A one-dimensional mixture of three Bose gases and one Fermi gas with contact repulsion

Spinless particles fill an infinite line, with ħ = 1, total density 1 and pair potentials λc δ(x − x′). We bound the ground-state energy per particle, E, at λ = 0.05, 0.1, 0.5 and 5.

Species | Density | Mass | c with A | c with B | c with C | c with D
A (boson) | 0.1 | 1 | 2 | 1 | 0 | 1
B (boson) | 0.6 | 0.5 | 1 | 6 | 3 | 3
C (boson) | 0.1 | 5 | 0 | 3 | 6 | 2
D (fermion) | 0.2 | 1 | 1 | 3 | 2 | –

Bounds on E and e(γ) are rounded outwards (lower ones down, upper ones up). Gaps come from the printed numbers.

A Lieb–Liniger gas of density n, inverse mass μ and coupling g has the energy density μn³e(γ)/2, with γ = g/(μn). Here e rises from γ at weak coupling to π²/3, and is enclosed from its integral equation, at the unrounded γ. The lowest state of any symmetry is bosonic, so this is a lower bound for any set of species that share μ and g. Split H into such pieces, where the μ's of those that hold a species add to at most its 1/mass, and the g's of those that hold a pair to at most its λc. The pieces' energies add to a lower bound. Like fermions never meet, so their coupling counts as ∞.

λ | Piece | n | μ | g | γ | e(γ) ≥ | Energy
0.05 | ABD | 0.9 | 0.15 | 0.05 | 0.370 | 0.2835 | 0.01550
0.05 | BCD | 0.9 | 0.188 | 0.1 | 0.591 | 0.4205 | 0.02882
0.05 | BC | 0.7 | 0.0115 | 0.0051 | 0.634 | 0.4451 | 0.00088
0.05 | A | 0.1 | 0.85 | 0.05 | 0.588 | 0.4189 | 0.00018
0.05 | B | 0.6 | 1.6505 | 0.1449 | 0.146 | 0.1239 | 0.02209
0.05 | C | 0.1 | 0.0005 | 0.1949 | 3900 | 3.286 | 8×10⁻⁷
0.05 | D | 0.2 | 0.662 | ∞ | ∞ | 3.289 | 0.00871
So E ≥ 0.0761. Unused coupling: BC 0.0449.
0.1 | ABD | 0.9 | 0.27 | 0.1 | 0.412 | 0.3103 | 0.03054
0.1 | BCD | 0.9 | 0.2 | 0.197 | 1.09 | 0.6845 | 0.04990
0.1 | BD | 0.8 | 0.0074 | 0.003 | 0.507 | 0.3701 | 0.00070
0.1 | A | 0.1 | 0.73 | 0.1 | 1.37 | 0.8080 | 0.00029
0.1 | B | 0.6 | 1.5226 | 0.3 | 0.328 | 0.2554 | 0.04200
0.1 | D | 0.2 | 0.5226 | ∞ | ∞ | 3.289 | 0.00688
So E ≥ 0.1303. Unused coupling: BC 0.103, CC 0.403, CD 0.003.
0.5 | ABD | 0.9 | 0.41 | 0.5 | 1.36 | 0.8016 | 0.1198
0.5 | BCD | 0.9 | 0.2 | 0.45 | 2.50 | 1.211 | 0.0883
0.5 | BD | 0.8 | 0.386 | 0.546 | 1.77 | 0.9668 | 0.0955
0.5 | A | 0.1 | 0.59 | 0.5 | 8.47 | 2.189 | 0.0006
0.5 | B | 0.6 | 1.004 | 1.504 | 2.50 | 1.210 | 0.1312
0.5 | D | 0.2 | 0.004 | ∞ | ∞ | 3.289 | 0.0001
So E ≥ 0.435. Unused coupling: BC 1.05, BD 0.004, CC 2.55, CD 0.55.
5 | ABD | 0.9 | 0.53 | 5 | 10.5 | 2.343 | 0.453
5 | BCD | 0.9 | 0.2 | 4.8 | 26.7 | 2.849 | 0.208
5 | BD | 0.8 | 0.27 | 5.19 | 24.0 | 2.806 | 0.194
5 | A | 0.1 | 0.47 | 5 | 106 | 3.169 | 0.001
5 | B | 0.6 | 1 | 15.01 | 25.0 | 2.823 | 0.305
So E ≥ 1.16. Unused coupling: BC 10.2, BD 0.01, CC 25.2, CD 5.2.

From above, a group of species shares one Lieb–Liniger wavefunction, with μ averaged over its particles and g over its pairs. Groups that overlap are independent, and add the mean field λc n n′ for each two of their species. Separate domains divide the line; n is then the density inside one, and its energy is weighted by its share.

λ | Group | Domain (share) | n | μ | g | γ | e(γ) ≤ | Energy
0.05 | A | 1 (1) | 0.1 | 1 | 0.1 | 1.00 | 0.6393 | 0.00032
0.05 | B | 1 (1) | 0.6 | 2 | 0.3 | 0.250 | 0.2010 | 0.04342
0.05 | C | 1 (1) | 0.1 | 0.2 | 0.3 | 15.0 | 2.572 | 0.00026
0.05 | D | 1 (1) | 0.2 | 1 | ∞ | ∞ | 3.290 | 0.01316
Mean field adds 0.03300, so E ≤ 0.0902.
0.1 | A | 1 (1) | 0.1 | 1 | 0.2 | 2.00 | 1.0504 | 0.00053
0.1 | BC | 1 (1) | 0.7 | 61/35 | 129/245 | 0.432 | 0.32323 | 0.09661
0.1 | D | 1 (1) | 0.2 | 1 | ∞ | ∞ | 3.2899 | 0.01316
Mean field adds 0.04800, so E ≤ 0.1583.
0.5 | A | 1 (0.11) | 10/11 | 1 | 1 | 1.10 | 0.6872 | 0.0284
0.5 | C | 1 (0.11) | 10/11 | 0.2 | 3 | 16.5 | 2.626 | 0.0217
0.5 | B | 2 (0.89) | 60/89 | 2 | 3 | 2.23 | 1.126 | 0.3071
0.5 | D | 2 (0.89) | 20/89 | 1 | ∞ | ∞ | 3.290 | 0.0166
Mean field adds 0.2022, so E ≤ 0.576.
5 | A | 1 (0.09) | 10/9 | 1 | 10 | 9.00 | 2.235 | 0.138
5 | C | 1 (0.09) | 10/9 | 0.2 | 30 | 135 | 3.195 | 0.039
5 | B | 2 (0.7) | 6/7 | 2 | 30 | 17.5 | 2.657 | 1.171
5 | D | 3 (0.21) | 20/21 | 1 | ∞ | ∞ | 3.290 | 0.298
So E ≤ 1.65.

Method | λ = 0.05 | λ = 0.1 | λ = 0.5 | λ = 5
E ≥, pieces of one species (0.03 s per λ) | 0.0571 | 0.0930 | 0.276 | 0.62
E ≥, pieces of up to two species (0.09 s) | 0.0720 | 0.1250 | 0.423 | 1.10
E ≥, pieces of up to three species (0.2 s) | 0.0761 | 0.1303 | 0.435 | 1.16
E ≥, pieces of up to four species (0.1 s) | 0.0761 | 0.1303 | 0.435 | 1.16
E ≤, all independent | 0.0902 | 0.1591 | 0.607 | 3.93
E ≤, one group | 2.5003 | 2.5003 | 2.501 | 2.51
E ≤, all apart | 0.1962 | 0.3036 | 0.804 | 1.89
E ≤, best grouping | 0.0902 | 0.1583 | 0.576 | 1.65
best gap/upper bound | 16% | 18% | 24% | 30%